Weighted clusters for the spin-1/2 Heisenberg model on the J₁–J₂–J₃ square lattice, J = (1, 1, 0.5)

Spins 1/2 sit on the infinite J₁–J₂–J₃ square lattice. Its 2D cell has one site (A), and A(1,0) is A shifted by (1,0) cells. Each cell's six bonds form three symmetry classes:
class 1, J₁ = 1: A–A(1,0), A–A(0,1) (first neighbours, making a connected net)
class 2, J₂ = 1: A–A(1,1), A–A(1,−1) (second neighbours, making separate nets)
class 3, J₃ = 0.5: A–A(2,0), A–A(0,2) (third neighbours, making separate nets)
H = Σ J Sᵢ·Sⱼ counts each bond once, with ħ = 1. Bound the ground-state energy per site, e.

Bounds are rounded outwards (lower ones down, upper ones up), and a tiny safety margin can shift even round values. Gaps and percentages come from the printed numbers.

Let c₁, c₂, c₃ be the means of ⟨S·S⟩ over each class. Then e = 2c₁ + 2c₂ + c₃. Adding angular momenta shows 4c₁ + 4c₂ + 2c₃ ≥ −3/2 on a 5-site simplex (A, A(1,0), A(−1,0), A(0,1), A(0,−1)). Multiplying by 0.5 gives e ≥ −0.7500.

Any state bounds e from above. These repeat a unit along the given cell vectors, perhaps with commuting or disjoint gates on top, so that interval arithmetic can evaluate them on the infinite lattice.
optimized unit | repeated by | e ≤
five unentangled spins | (2,−1) (1,2) | −0.3125 + 10⁻⁶
five spins with 30 commuting gates exp(−iθSᶻSᶻ), one a bond, in local axes | (2,−1) (1,2) | −0.4580
one 16-site cluster | (3,2) (2,−4) | −0.4855
one 16-site cluster joined by three 4-site gates | (4,0) (1,4) | −0.4941

For Anderson's cluster bound, spread one cell's total couplings, 2 for c₁, 2 for c₂ and 1 for c₃, over the matching terms in a cluster, to make an operator W. Averaged over its symmetry copies, ⟨W⟩ = e in the ground state, so e ≥ λ for its lowest eigenvalue λ. The weights can be tuned, and other terms added with weights that cancel over equivalent places, since neither changes that average. These are six of 50 clusters tried with tuned weights, each the best trade-off of bound and simplicity in its size range, except III, picked as a weaker contrast:
I, A with four of its twelve neighbours: A, A(1,0), A(−1,0), A(0,1), A(0,−1)
II, a class-2 bond with six of its 16 neighbours: A, A(1,1), A(1,0), A(0,1), A(−1,0), A(0,−1), A(2,1), A(1,2)
III, a tetrahedron with four of its 21 neighbours: A, A(2,0), A(1,1), A(1,−1), A(0,1), A(0,−1), A(2,1), A(2,−1)
IV, a triangle with eight of its 20 neighbours: A, A(1,0), A(−1,0), A(0,1), A(0,−1), A(0,2), A(0,−2), A(1,1), A(1,−1), A(−1,1), A(−1,−1)
V, A with its twelve neighbours: A, A(1,0), A(−1,0), A(0,1), A(0,−1), A(1,1), A(1,−1), A(−1,1), A(−1,−1), A(2,0), A(−2,0), A(0,2), A(0,−2)
VI, a square with twelve of its 24 neighbours: A, A(1,0), A(1,2), A(0,2), A(0,1), A(1,1), A(−1,1), A(2,1), A(−1,0), A(2,0), A(−1,2), A(2,2), A(0,−1), A(1,−1), A(0,3), A(1,3)

The table has certified lower bounds on e, with the number of free weights in brackets. The gap is from a row's best bound to the best trial state's energy, relative to that energy's magnitude, 0.4941.
cluster | sites | bonds by class | equal weights | tuned weights | added pair terms | added four-site terms | gap | seconds
I | 5 | 4+4+2 | −0.7501 | none free | none free | none free | 52% | <0.1
II | 8 | 8+8+4 | −0.8751 | −0.7143 (4) | none free | −0.7096 (9) | 44% | 0.2
III | 8 | 8+4+6 | −1.2743 | −1.0047 (1) | none free | none free | 103% | 0.3
IV | 11 | 14+12+8 | −0.7721 | −0.6490 (10) | −0.6488 (12) | −0.6304 (115) | 28% | 5
V | 13 | 16+16+10 | −0.7269 | −0.6178 (6) | −0.6149 (8) | −0.6038 (85) | 22% | 14
VI | 16 | 23+20+14 | −0.7331 | −0.6157 (15) | −0.6090 (27) | not run | 23% | 28
On V, tuned weights close 47% of the gap from −0.7269, added pair terms 1.2% and added four-site terms 4.8%. The 5 sites of I beat the 8 of III by 0.2546.

Number the sites of V from 1 to 13. Each row's terms share its weight evenly.
for | terms | equal weight | mean in a ground state of that W | tuned weight
c₁ | 1–2, 1–3, 1–4, 1–5 | 0.5 | −0.040 | 1.108
c₁ | 2–6, 2–7, 3–8, 3–9, 4–6, 4–8, 5–7, 5–9 | 1 | −0.135 | 0.706
c₁ | 2–10, 3–11, 4–12, 5–13 | 0.5 | −0.161 | 0.186
c₂ | 1–6, 1–7, 1–8, 1–9 | 0.5 | −0.071 | 1.216
c₂ | 2–4, 2–5, 3–4, 3–5 | 0.5 | −0.228 | 0.314
c₂ | 6–10, 6–12, 7–10, 7–13, 8–11, 8–12, 9–11, 9–13 | 1 | −0.278 | 0.47
c₃ | 1–10, 1–11, 1–12, 1–13 | 0.4 | −0.124 | 0.554
c₃ | 2–3, 4–5 | 0.2 | −0.049 | 0.105
c₃ | 6–7, 6–8, 7–9, 8–9 | 0.4 | −0.010 | 0.341
Equal weights let c₂ be −0.278 on 6–10 but −0.071 on the equivalent 1–6. Tuning gives these two terms the weights 0.059 and 0.30, and both means become −0.180 in a mixture of the tuned W's lowest states. For total Sᶻ = 1/2, 3/2, 5/2, 7/2, 9/2, W's lowest levels are −0.6178, −0.6178, −0.6175, −0.5915, −0.4818, and no other sector goes below the least of them. With these rounded weights, interval Cholesky factorization proves W ≥ −0.6178, so e ≥ −0.6178.

That optimum still tells apart operators that the lattice makes equivalent. Added terms equalize the set below, the best of up to four tried, using one of the two further free weights.
added terms | mean beforehand | weight
S·S on 6–9, 7–8 | 0.026 | −0.043
S·S on 10–12, 10–13, 11–12, 11–13 | 0.117 | 0.043
The nine earlier weights are now 1.091, 0.728, 0.181, 1.143, 0.339, 0.518, 0.547, 0.124, 0.329. With this rounding, W ≥ −0.6151, so e ≥ −0.6151, a gain of 0.0027. The table's −0.6149 comes from a separate certificate, with all eight free weights tuned to seven decimals.

The best lower bound is the table's entry for V with added four-site terms, whose certificate isn't printed. So −0.6038 ≤ e ≤ −0.4941, which is 0.1816 to 0.2913 below the unentangled state's −0.3125. Diagonalizing 18 sites with periods (3,3) (3,−3) gives an uncertified −0.5602.
uncertified mean | optimum of cluster V | best trial state | difference × coefficient in e
c₁ | −0.0917 | −0.1020 | −0.0206
c₂ | −0.2013 | −0.1776 | 0.0474
c₃ | −0.0177 | 0.0649 | 0.0826
The last column adds up to 0.1094, which differs from cluster V's gap of 0.1097 owing to rounding.

Retuning cluster V, without added terms, at other values of J₂ gives these bounds, beside its uncertified means:
J₂ | e ≥ | c₁ | c₂ | c₃
0.25 | −0.5693 | −0.20 | 0.04 | −0.20
0.5 | −0.5577 | −0.17 | 0.01 | −0.23
0.75 | −0.5627 | −0.15 | −0.03 | −0.22
1.25 | −0.7534 | −0.05 | −0.31 | 0.13
1.5 | −0.9174 | −0.04 | −0.34 | 0.18
2 | −1.2698 | −0.03 | −0.36 | 0.22
Used as a trial state at another J₂, the original ground state has energy e + (2c₂)(J₂ − 1), which can't be below that row's bound. Since e ≤ −0.4941, J₂ = 2 gives c₂ ≥ (−1.2698 + 0.4941)/2 ≥ −0.388 and J₂ = 0.25 gives c₂ ≤ (−0.5693 + 0.4941)/(−1.5) ≤ 0.051.